A donor with mass ratio 0.25 in a magnetic field of 1.5: a two-sided bound from Temple's inequality, and the terms that raise the lower bound

An electron moves at distance r from a charge 1 fixed at the origin, and at distance ρ from the z axis. Its mass is 0.25 along z and 1 across, so throughout, the z terms of ∇² and of products of gradients are divided by 0.25. A magnetic field of strength 1.5 is parallel to z. In the symmetric gauge, and with spin left out, it adds 1.5²/8 times the squared distance from the axis. E is the lowest level with angular momentum 0 about the z axis. In the crystal's effective atomic units
  H = −∇²/2 + V, with V = 9ρ²/32 − 1/r.
The task is to bound E from both sides, without a basis set. Proved bounds are rounded outwards at each step, starting from unrounded values. The window and the final percentages come from the printed energies, and a number after “at most” is rounded up.

The configurations are 0 ≤ ρ ≤ r. The lowest state is unique and has no nodes, so it is a function of r and ρ. With Δ = ∇²,
  |∇r|² = 4 − 3ρ²/r², |∇ρ|² = 1, ∇r·∇ρ = ρ/r, Δr = 2/r + 3ρ²/r³, Δρ = 1/ρ.

Let E₁ be the next level among states of this form, or the start of their continuum if there is none. On these states (H − E)(H − E₁) ≥ 0, as no level lies between. For a trial state with mean ⟨H⟩ < E₁ and variance σ² = ⟨H²⟩ − ⟨H⟩², that gives
  ⟨H⟩ − σ²/(E₁ − ⟨H⟩) ≤ E ≤ ⟨H⟩ (Temple's inequality).
E₁ may be replaced by a proved lower bound that is still above ⟨H⟩, but not by a variational estimate, which is too high. So first bound E₁ from below.

Share the kinetic energy between K = −κ∇²/2 − 1/r and L = −η²∇²/2 + 9ρ²/32, with κ + η² = 1.
Take K first. Raising the mass to 1 in every direction can only lower its levels. It is then hydrogen-like, with levels −1/(2κn²), and among all states with this symmetry there is one with n = 1 below those with n = 2. So its two lowest levels are at least K₀ = −1/(2κ) and K₁ = −1/(8κ).
Now take L. This is an oscillator with frequencies 0.75η across the axis and 0 along it. Motion along the axis is free, so the spectrum is continuous from its lowest point. So its two lowest levels are at least L₀ = 0.75η and L₁ = 0.75η.
By Weyl's inequality, E₁ is at least K₁ + L₀ and at least K₀ + L₁. Scan η from 0 to 0.95 in steps of 0.05. Some of the results, including the best, are:
  η | K₁ + L₀ | K₀ + L₁
  0 | −0.125 | −0.500
  0.3 | 0.087 | −0.325
  0.6 | 0.254 | −0.332
  0.9 | 0.017 | −1.957
  0.7 | 0.279 | −0.456
The best is η = 0.7, which proves E₁ ≥ 0.279.

So use E₁ ≥ 0.279. Now take ψ = P exp(−S). For any function g,
  H(g exp(−S)) = (Wg + ∇S·∇g − Δg/2) exp(−S), with W = V + ΔS/2 − |∇S|²/2.
The variance is the mean square of Hψ/ψ − ⟨H⟩, the deviation of the local energy. Each round shows how much of it lies in a few regions, but chooses its term by scanning a fixed list of 17 terms for P and 3 for S. A constant in a denominator is tried at two values, and the better is used. Terms are ranked by the lower bound that they give, or by ⟨H⟩ if they give none. The best term, one of the next four, the one with the lowest ⟨H⟩ and a few drawn at random are shortlisted and optimized more thoroughly, and the best of them is kept. A large variational calculation, which is no part of the proof, is done first to set the regions and the constants, to measure gains and to judge when to stop.
The tables below are only computed. Those of the shortlists use unrounded values, and leave out near-ties with the best. For each state that is kept, P is optimized again after S is rounded, and ⟨H⟩ and σ² are enclosed by quadrature with rigorous error bounds.

Start with S = r and P = 1. The local energy is
  W = 1.5ρ²/r³ − 2 + 1.5ρ²/r² + 0.28125ρ²,
so its mean and variance follow from those of its terms, which are shown rounded:
  term | mean | covariances with the terms so far
  ρ²/r³ | 0.66667 | 0.6222
  ρ²/r² | 0.66667 | 0.0889, 0.08889
  ρ² | 2.0000 | −0.533, 0.2667, 8.000
Then ⟨H⟩ ≈ 0.5625 and σ² ≤ 2.41. As ⟨H⟩ is above 0.279, this gives no lower bound yet.

Round 1. Of four regions, which may overlap, those with the most variance are:
  region | probability | share of σ² | mean deviation there
  r < 0.6 | 12% | 45% | 1.3
  ρ < 0.25 | 6% | 38% | within ±0.05
  ρ > 1.5 | 28% | 19% | 0.7
With S = αr, some shortlisted terms for P have these values of ∇S·∇g − Δg/2:
  g = ρ²: 2αρ²/r − 2
  g = r: −1/r − 3ρ²/(2r³) + 4α − 3αρ²/r²
  g = ρ⁶/r⁴: −18ρ⁴/r⁴ − 12ρ⁶/r⁶ + 36ρ⁸/r⁸ − 10αρ⁶/r⁵ + 12αρ⁸/r⁷
  g = ρ²/r: −2/r − ρ²/r³ + 9ρ⁴/(2r⁵) − 2αρ²/r² + 3αρ⁴/r⁴
With all the parameters optimized again for each shortlisted term:
  term | its coefficient | ⟨H⟩ | σ² | lower bound
  ρ² in P | −0.053 | 0.415 | 1.87 | none
  ρ² in S | 0.37 | 0.128 | 0.0541 | −0.23
  r in P | 1.8 | 0.481 | 1.19 | none
  ρ⁶/r⁴ in P | −0.062 | 0.416 | 1.90 | none
  ρ²/(1 + r) in P | −0.32 | 0.319 | 1.37 | none
  ρ²/r in P | −0.26 | 0.279 | 1.02 | none
Keep ρ² in S. Rounded, S = 0.4r + 0.37ρ² and P = 1.
Then ⟨H⟩ ≈ 0.1272 and σ² ≤ 0.0544. Temple's correction is at most 0.0544/0.151 ≤ 0.361, which proves −0.234 ≤ E ≤ 0.128.

Round 2. Of four regions, which may overlap, those with the most variance are:
  region | probability | share of σ² | mean deviation there
  r < 0.6 | 8% | 71% | −0.18
  r > 3 | 14% | 3% | 0.08
  ρ < 0.25 | 6% | 68% | −0.38
With S = αr + βρ², some shortlisted terms for P have these values of ∇S·∇g − Δg/2:
  g = r³: −15r + 9ρ²/(2r) + 12αr² − 9αρ² + 6βrρ²
  g = ρ⁴/r³: −8ρ²/r³ − 9ρ⁴/r⁵ + 45ρ⁶/(2r⁷) − 8αρ⁴/r⁴ + 9αρ⁶/r⁶ + 8βρ⁴/r³ − 6βρ⁶/r⁵
  g = r²: −6 + 8αr − 6αρ²/r + 4βρ²
With all the parameters optimized again for each shortlisted term:
  term | its coefficient | ⟨H⟩ | σ² | lower bound
  ρ²/(2 + r²) in P | −0.32 | 0.1265 | 0.0410 | −0.142
  r³ in P | no gain (meaning under about 1% of what is left to gain)
  ρ⁴/r³ in P | −0.041 | 0.1242 | 0.0348 | −0.101
  ρ²/(r(3 + r)) in P | −0.45 | 0.1217 | 0.00744 | 0.074
  r² in P | no gain
Keep ρ²/(r(3 + r)) in P. Rounded, S = 0.45r + 0.33ρ² and P = 1 − 0.45ρ²/(r(3 + r)).
Then ⟨H⟩ ≈ 0.12177 and σ² ≤ 0.00750. Temple's correction is at most 0.00750/0.157 ≤ 0.0478, which proves 0.0739 ≤ E ≤ 0.1218.

Round 3. Of four regions, which may overlap, those with the most variance are:
  region | probability | share of σ² | mean deviation there
  r < 0.6 | 9% | 58% | −0.02
  ρ < 0.25 | 7% | 60% | −0.13
  ρ > 1.5 | 11% | 5% | −0.008
With S = αr + βρ², some shortlisted terms for P have these values of ∇S·∇g − Δg/2:
  g = r² − ρ²: −4 + 8αr − 8αρ²/r
  g = r: −1/r − 3ρ²/(2r³) + 4α − 3αρ²/r² + 2βρ²/r
  g = ρ²: −2 + 2αρ²/r + 4βρ²
  g = rρ²: −2r − 3ρ²/r − 3ρ⁴/(2r³) − 3αρ⁴/r² + 6αρ² + 4βrρ² + 2βρ⁴/r
With all the parameters optimized again for each shortlisted term:
  term | its coefficient | ⟨H⟩ | σ² | lower bound
  r² − ρ² in P | no gain
  r in P | 0.049 | 0.12152 | 0.00735 | 0.0749
  ρ⁴/r³ in P | 0.039 | 0.12147 | 0.00124 | 0.1136
  ρ² in P | 0.066 | 0.12154 | 0.00672 | 0.0789
  r³ in P | −0.00037 | 0.12141 | 0.00732 | 0.0750
  ρ²/(10 + r²) in P | 0.23 | 0.12154 | 0.00719 | 0.0759
  rρ² in P | no gain
Keep ρ⁴/r³ in P, although r³ in P gives a lower ⟨H⟩. Rounded, S = 0.457r + 0.32ρ² and P = 1 − 0.7ρ²/(r(3 + r)) + 0.039ρ⁴/r³.
Then ⟨H⟩ ≈ 0.121486 and σ² ≤ 0.00126. Temple's correction is at most 0.00126/0.157 ≤ 0.00803, which proves 0.11345 ≤ E ≤ 0.12149.

Round 4. Of four regions, which may overlap, those with the most variance are:
  region | probability | share of σ² | mean deviation there
  r < 0.6 | 9% | 35% | 0.014
  r > 3 | 12% | 29% | 0.040
  ρ < 0.25 | 7% | 37% | −0.034
With S = αr + βρ², some shortlisted terms for P have these values of ∇S·∇g − Δg/2:
  g = ρ⁴: −8ρ² + 4αρ⁴/r + 8βρ⁴
  g = 1/(2 + r²): 6/(2 + r²)² − 8αr/(2 + r²)² + 6αρ²/(r(2 + r²)²) − 4βρ²/(2 + r²)² − 16r²/(2 + r²)³ + 12ρ²/(2 + r²)³
With all the parameters optimized again for each shortlisted term:
  term | its coefficient | ⟨H⟩ | σ² | lower bound
  ρ⁴ in P | −0.00076 | 0.12144 | 0.00116 | 0.1140
  rρ² in P | −0.0044 | 0.12126 | 9.29×10⁻⁴ | 0.1154
  r² − ρ² in P | −0.0037 | 0.12112 | 9.88×10⁻⁴ | 0.1149
  1/(2 + r²) in P | −0.062 | 0.12130 | 0.00102 | 0.1148
  ρ² in P | 0.074 | 0.12132 | 8.74×10⁻⁴ | 0.1158
Keep ρ² in P, although r² − ρ² in P gives a lower ⟨H⟩. Rounded, S = 0.458r + 0.4ρ² and P = 1 − 0.71ρ²/(r(3 + r)) + 0.039ρ⁴/r³ + 0.078ρ².
Then ⟨H⟩ ≈ 0.121314 and σ² ≤ 8.93×10⁻⁴. Temple's correction is at most 8.93×10⁻⁴/0.157 ≤ 0.00569, which proves 0.11562 ≤ E ≤ 0.12132.
In one more round, the best term closes less than a fifth of the gap from the last table's best bound to the large calculation's E, so stop here.

The window is 0.0057 wide, at most 0.91% of the binding energy below the continuum at 0.75. The large variational calculation gives E ≈ 0.12104 and E₁ ≤ 0.698 (computed). So 95% of the window lies below E, and a better bound on E₁ could cut Temple's correction by at most 73%.